Stretching zero-point energy of (Z)-1-chloro-1,3-butadiene

Consider the 9 bonds of (Z)-1-chloro-1,3-butadiene (SMILES C=C/C=C\Cl), with the dihedral C–C–C–C near 180°, leaving out all other motion: 1 is C–Cl (1.741 Å, a = 1.73 Å⁻¹); 2 is C–C (1.344 Å, a = 1.85 Å⁻¹); 3 is C–C (1.454 Å, a = 1.82 Å⁻¹); 4 is C–C (1.344 Å, a = 1.84 Å⁻¹); 5 is C–H (1.091 Å, a = 1.92 Å⁻¹); 6 is C–H (1.096 Å, a = 1.92 Å⁻¹); 7 is C–H (1.095 Å, a = 1.91 Å⁻¹); 8 is C–H (1.095 Å, a = 1.92 Å⁻¹); 9 is C–H (1.093 Å, a = 1.91 Å⁻¹). With Δrᵢ a bond's extension and aᵢ its Morse parameter, let xᵢ = aᵢΔrᵢ ∈ ℝ, pᵢ = −i∂/∂xᵢ and yᵢ = 1 − exp(−xᵢ). Wilson's kinetic matrix and B3LYP/def2-SVP force constants, rounded and without couplings under 0.4%, give symmetric matrices g and f. In cm⁻¹, H = p·gp + y·fy, with

p·gp = 5.65p₁² + 9.62p₂² + 9.31p₃² + 9.51p₄² + 66.8(p₅² + p₆² + p₈²) + 66.1(p₇² + p₉²) − 5.1(p₁p₂ + p₄p₉) − 3.6p₁p₅ − 5.7p₂p₃ − 5.4p₂p₅ − 4.3p₂p₆ − 5.2(p₃p₄ + p₄p₈) − 4.5p₃p₆ − 4.4p₃p₇ − 4.9p₄p₇ − 4.7p₈p₉,
y·fy = 31400y₁² + 69100y₂² + 42300y₃² + 70700y₄² + 38800y₅² + 37400y₆² + 38300y₇² + 37900y₈² + 38900y₉² + 7400y₁y₂ − 420y₁y₃ + 490y₁y₄ + 1200y₁y₅ − 330y₁y₆ + 7700y₂y₃ − 2400y₂y₄ + 570y₂y₅ + 810y₂y₆ − 620y₂y₇ + 7600y₃y₄ + 910y₃y₆ + 920y₃y₇ + 1000y₄y₇ + 1100y₄y₈ + 800y₄y₉.

Bound its lowest eigenvalue E. All claims are about this model, not about experiment.

Bounds, including any figure marked "at least", are rounded outwards (lower ones down, upper ones up); within lower bounds, ε and d·η/2 are rounded up, and the bonds' energies down. The percentages below come from the printed numbers.

Uncoupled, each bond would be a Morse oscillator with energy √(gᵢᵢfᵢᵢ) − gᵢᵢ/4, in all 419.788 + 812.912 + 625.218 + 817.596 + 1593.219 + 1563.907 + 1574.585 + 1574.438 + 1586.999 = 10568.662. Since |2gᵢⱼpᵢpⱼ| ≤ ε(gᵢᵢpᵢ² + gⱼⱼpⱼ²) for ε = |gᵢⱼ|/√(gᵢᵢgⱼⱼ), and likewise for f, paying for the cross terms leaves the shares (0.561, 0.16, 0.241, 0.419, 0.8, 0.824, 0.813, 0.86, 0.862) of the gᵢᵢ and (0.885, 0.809, 0.828, 0.877, 0.976, 0.975, 0.971, 0.989, 0.992) of the fᵢᵢ. So E ≥ 295.99 + 292.94 + 279.76 + 496.06 + 1409.21 + 1402.97 + 1400.25 + 1453.06 + 1468.56 = 8498.8, and with one quantum in bond 3 the next level is at least 9054.97.

Completing a square with any vector field F(x) gives p·gp ≥ div F − F·g⁻¹F. Take F = N(y − η) for a matrix N with diagonal d, so that div F = Σdᵢ(1 − yᵢ), and put η = f⁻¹d/2. What remains is a quadratic form, and

E ≥ tr N − d·η/2 whenever f − Nᵀg⁻¹N ⪰ 0.

For N = diag(266.2, 454.1, 327.5, 525.9, 1480.1, 1449.2, 1456.1, 1489.9, 1501.7) that matrix has the pivots 16600, 39400, 27000, 36400, 3480, 3240, 3120, 2910, 4.11, and E ≥ 8950.7 − 73.40. The choice N = √(gf) makes the matrix vanish. Its trace is half the sum of the harmonic frequencies 758.1, 1087.8, 1627.0, 1668.1, 3143.9, 3164.5, 3187.4, 3225.0, 3252.2, which before their rounding is at least 10556.97. It has d = (400.74, 790.08, 595.13, 803.01, 1608.16, 1578.94, 1589.19, 1589.63, 1602.11) and η = (0.00550, 0.00508, 0.00570, 0.00501, 0.0206, 0.0210, 0.0207, 0.0209, 0.0205), whose unrounded values give d·η/2 ≤ 89.45.

From above, take the product of exp(−bᵢ(1 − mᵢ)xᵢ + bᵢyᵢ), with b = (74.55, 84.75, 67.41, 86.22, 24.1, 23.66, 24.07, 23.82, 24.26) and means ⟨y⟩ = m = (0.00581, 0.00522, 0.00606, 0.00512, 0.0206, 0.021, 0.0207, 0.0209, 0.0206). Its energy is 5239.96 (kinetic) + 5240.09 (variances) + 90.15 (m·fm). Ritz's method multiplies it by polynomials in y. Each distance below is to the best opposite bound, 10467.52 or 10467.86, relative to the anharmonic correction 89.45.

method | bound | distance | time
N diagonal | ≥ 8877.30 | 1780% | 40 ms
N on bonds that meet (33 entries) | ≥ 10398.7 | 77% | 80 ms
N full (81 entries) | ≥ 10467.52 | 0.38% | 50 ms
degree 0 (1 function) | ≤ 10570.2 | 115% | 60 ms
degree 2 (55 functions) | ≤ 10474.9 | 8.3% | 80 ms
degree 4 (715 functions) | ≤ 10468.32 | 0.89% | 200 ms
degree 6 (5005 functions) | ≤ 10467.86 | 0.38% | 600 ms

Temple's inequality cannot start, since 9054.97 is 1410 below the trial energy. So 10467.52 ≤ E ≤ 10467.86 for (Z)-1-chloro-1,3-butadiene, and the uncoupled value is too high by at least 100.

Forcing some entries of N to zero, and maximizing its trace again, shows what the 5 kinds of pair with the largest |NᵢⱼNⱼᵢ| are worth; the loss is the fall in the lower bound. Couplings are relative to the geometric mean of the diagonal, and the correlation of the y's is the Ritz state's.

pairs | bonds | in g | in f | correlation | loss
(2,3) | C–C, C–C | −0.301 | 0.071 | −0.196 | 160
(3,4) | C–C, C–C | −0.276 | 0.069 | −0.181 | 140
(1,2) | C–Cl, C–C | −0.346 | 0.079 | −0.213 | 160
(2,5) | C–C, C–H | −0.107 | 0.006 | −0.053 | 92
(4,9) | C–C, C–H | −0.102 | 0.008 | −0.053 | 94

For other masses, recalculate the full N, and the Ritz value at degree 6 with b and m adapted to the new g. A deuteron on bond 5 makes g₅₅ = 35.99 and 10042.21 ≤ E ≤ 10042.57. A deuteron on bond 6 makes g₆₆ = 35.99 and 10050.79 ≤ E ≤ 10051.15. A deuteron on bond 7 makes g₇₇ = 35.61 and 10047.57 ≤ E ≤ 10047.93. A deuteron on bond 8 makes g₈₈ = 35.99 and 10049.38 ≤ E ≤ 10049.73. A deuteron on bond 9 makes g₉₉ = 35.61 and 10046.05 ≤ E ≤ 10046.40. In this model deuterium therefore prefers bond 5 (C–H), by at least 3.4 cm⁻¹.

Gaps and ratios use the printed bounds unless stated. Intermediate decimals and uncertified values are each rounded from full precision. The final lower bound is that of the full N, kept to eight decimals.